20 strictly correlated dipoles in a super-Gaussian dot with an exponential core

In the continuous plane, 20 dipoles have a density ρ that is the sum of a part ∝ exp(−2r), holding 6, and a part ∝ exp(−r³/27), holding 14. Pairs at distance d repel with w = 1/d³. V is the least mean repulsion of any plan, a joint distribution of the 20 positions with density ρ.

Bounds on V are rounded outwards (lower ones down, upper ones up), and percentages come from the printed numbers unless stated otherwise.

A first bound uses only ∫r²ρ ≈ 6·1.5 + 14·5.94 ≈ 92.2. As Σ_{i<j} d² = 20Σ|r_i|² − |Σr_i|², the mean d² of the 190 pairs is at most (2/19)·92.2 ≈ 9.71, and since w is falling and convex in d², V is at least 190 times w at that d²: V ≥ 6.2.

Upper bounds. The mean number N(r) within r is 1, 2, … at r = 0.322, 0.497, 0.656, 0.808, 0.960, 1.11, 1.27, 1.42, 1.58, 1.74, 1.90, 2.07, 2.24, 2.42, 2.61, 2.82, 3.06, 3.36, 3.79. Cut ρ into 2000 thin annuli of equal weight, deal them into 100 equally likely configurations, optimize each one's angles and rotate it at random. Placing dipoles at N(r) = t, 1 + t, 2 + t, … for 0 < t < 1 gives V ≤ 51.205, the zigzag t, 2 − t, 2 + t, 4 − t, 4 + t, … gives 49.321, and annealing the deal gives 48.710 (8 s).

Lower bounds. Suppose w ≥ g = u(r) + u(r′) + Σ_{l≤L} K_l(r, r′) cos lθ at all radii and mutual angles θ, where each kernel K_l is positive semidefinite. Summed over all pairs and self-pairs, its term is a sum of squared multipole moments, which average at least those of ρ (zero for l > 0). So V ≥ 19∫ρu + ½∬ρρK₀ − ½Σ∫ρK_l(r, r). A semidefinite program finds g in 20 radial splines, and interval arithmetic checks it everywhere, lowering it slightly where needed. Gaps to the best plan are relative to its repulsion:
L | unknowns | V ≥ | gap | time | g at r = r′ = 1.7
0 | 210 | 19.181 | 61% | 4 s | 0.0254
1 | 420 | 34.006 | 30% | 7 s | 0.0711 + 0.0862 cos θ
2 | 630 | 41.688 | 14% | 11 s | 0.1368 + 0.2064 cos θ + 0.0950 cos 2θ
3 | 840 | 45.716 | 6.1% | 17 s | 0.2104 + 0.3311 cos θ + 0.1923 cos 2θ + 0.0793 cos 3θ
4 | 1050 | 47.447 | 2.6% | 19 s | 0.2810 + 0.4475 cos θ + 0.2902 cos 2θ + 0.1512 cos 3θ + 0.0530 cos 4θ
6 | 1470 | 48.418 | 0.60% | 29 s | 0.3743 + 0.6063 cos θ + 0.4202 cos 2θ + 0.2552 cos 3θ + 0.1320 cos 4θ + 0.0538 cos 5θ + 0.0142 cos 6θ
8 | 1890 | 48.483 | 0.47% | 45 s | 0.3845 + 0.6234 cos θ + 0.4354 cos 2θ + 0.2683 cos 3θ + 0.1435 cos 4θ + 0.0636 cos 5θ + 0.0213 cos 6θ + 0.0045 cos 7θ + 0.0005 cos 8θ
12 | 2730 | 48.500 | 0.43% | 110 s | 0.3817 + 0.6178 cos θ + 0.4296 cos 2θ + 0.2638 cos 3θ + 0.1406 cos 4θ + 0.0618 cos 5θ + 0.0204 cos 6θ + 0.0044 cos 7θ + 0.0015 cos 8θ + 0.0022 cos 9θ + 0.0022 cos 10θ + 0.0015 cos 11θ + 0.0003 cos 12θ

So 48.500 ≤ V ≤ 48.710. What follows is uncertified. In the best plan, multipole fluctuations account for 3% of the unrounded gap (l = 0), 5% (l = 1), 3% (l = 2), 3% (l = 3), 3% (l = 4), 2% (l = 5), 2% (l = 6) and 2% (l = 7). The rest is any other l, w − g on the plan's pairs, and discretization.

The bound's derivative approximates the Kantorovich potential v = δV/δρ; a trap −v would balance the repulsion. The last three columns are averages over the best plan, for a dipole at r and for the count within r:
r | N(r) | ρ | v − v(4.5) | outward force | distance to nearest neighbour | count's variance
0.13 | 0.20 | 3.5 | 27.3 | 15 | 0.64 | 0.2
0.24 | 0.60 | 2.9 | 25.1 | 24 | 0.61 | 0.2
0.61 | 2.71 | 1.7 | 15.6 | 22 | 0.67 | 0.3
0.93 | 4.80 | 1.1 | 9.88 | 13 | 0.81 | 0.7
1.2 | 6.57 | 0.86 | 6.94 | 8.6 | 0.89 | 0.4
1.6 | 9.13 | 0.63 | 4.29 | 5.3 | 1.0 | 0.3
1.9 | 10.99 | 0.51 | 3.03 | 3.6 | 1.2 | 1.0
2.3 | 13.34 | 0.39 | 1.91 | 2.3 | 1.3 | 0.6
2.7 | 15.43 | 0.28 | 1.18 | 1.4 | 1.6 | 0.3
3.1 | 17.13 | 0.19 | 0.695 | 0.95 | 1.7 | 0.3
4.1 | 19.45 | 0.044 | 0.108 | 0.33 | 2.3 | 0.2
4.5 | 19.77 | 0.019 | 0 | 0.22 | 2.6 | 0.2

How closely the rounded series for g follow w at r = r′ = 1.7 (rounded and not yet lowered, they can slightly exceed it):
θ | w | L = 1 | L = 2 | L = 4 | L = 12
15° | 11.4412 | 0.1544 | 0.4184 | 1.0980 | 1.6162
30° | 1.4675 | 0.1458 | 0.3630 | 0.7871 | 0.9854
45° | 0.4540 | 0.1321 | 0.2827 | 0.4375 | 0.4525
60° | 0.2035 | 0.1142 | 0.1925 | 0.1820 | 0.1922
75° | 0.1128 | 0.0934 | 0.1079 | 0.0651 | 0.1108
90° | 0.0720 | 0.0711 | 0.0418 | 0.0438 | 0.0719
105° | 0.0510 | 0.0488 | 0.0011 | 0.0473 | 0.0508
120° | 0.0392 | 0.0280 | −0.0139 | 0.0369 | 0.0387
150° | 0.0282 | −0.0036 | 0.0056 | 0.0121 | 0.0275
180° | 0.0254 | −0.0151 | 0.0254 | 0.0255 | 0.0248

Each program's dual is a relaxed pair distribution. In any plan 20 + 2⟨Σ_{i<j} cos lθ⟩ is a mean square, but these distributions need to keep it nonnegative only for l ≤ L:
l | L = 1 | L = 2 | L = 4 | L = 12 | plan
1 | 0.6 | 0.3 | 0.2 | 0.6 | 0.8
2 | −350 | 2.0 | 0.5 | 0.4 | 0.6
3 | 73 | −324 | 4 | 1.3 | 1.3
4 | 372 | 96 | 3 | 7 | 8
5 | −65 | 44 | −232 | 2.3 | 4
6 | −303 | 313 | 111 | 29 | 35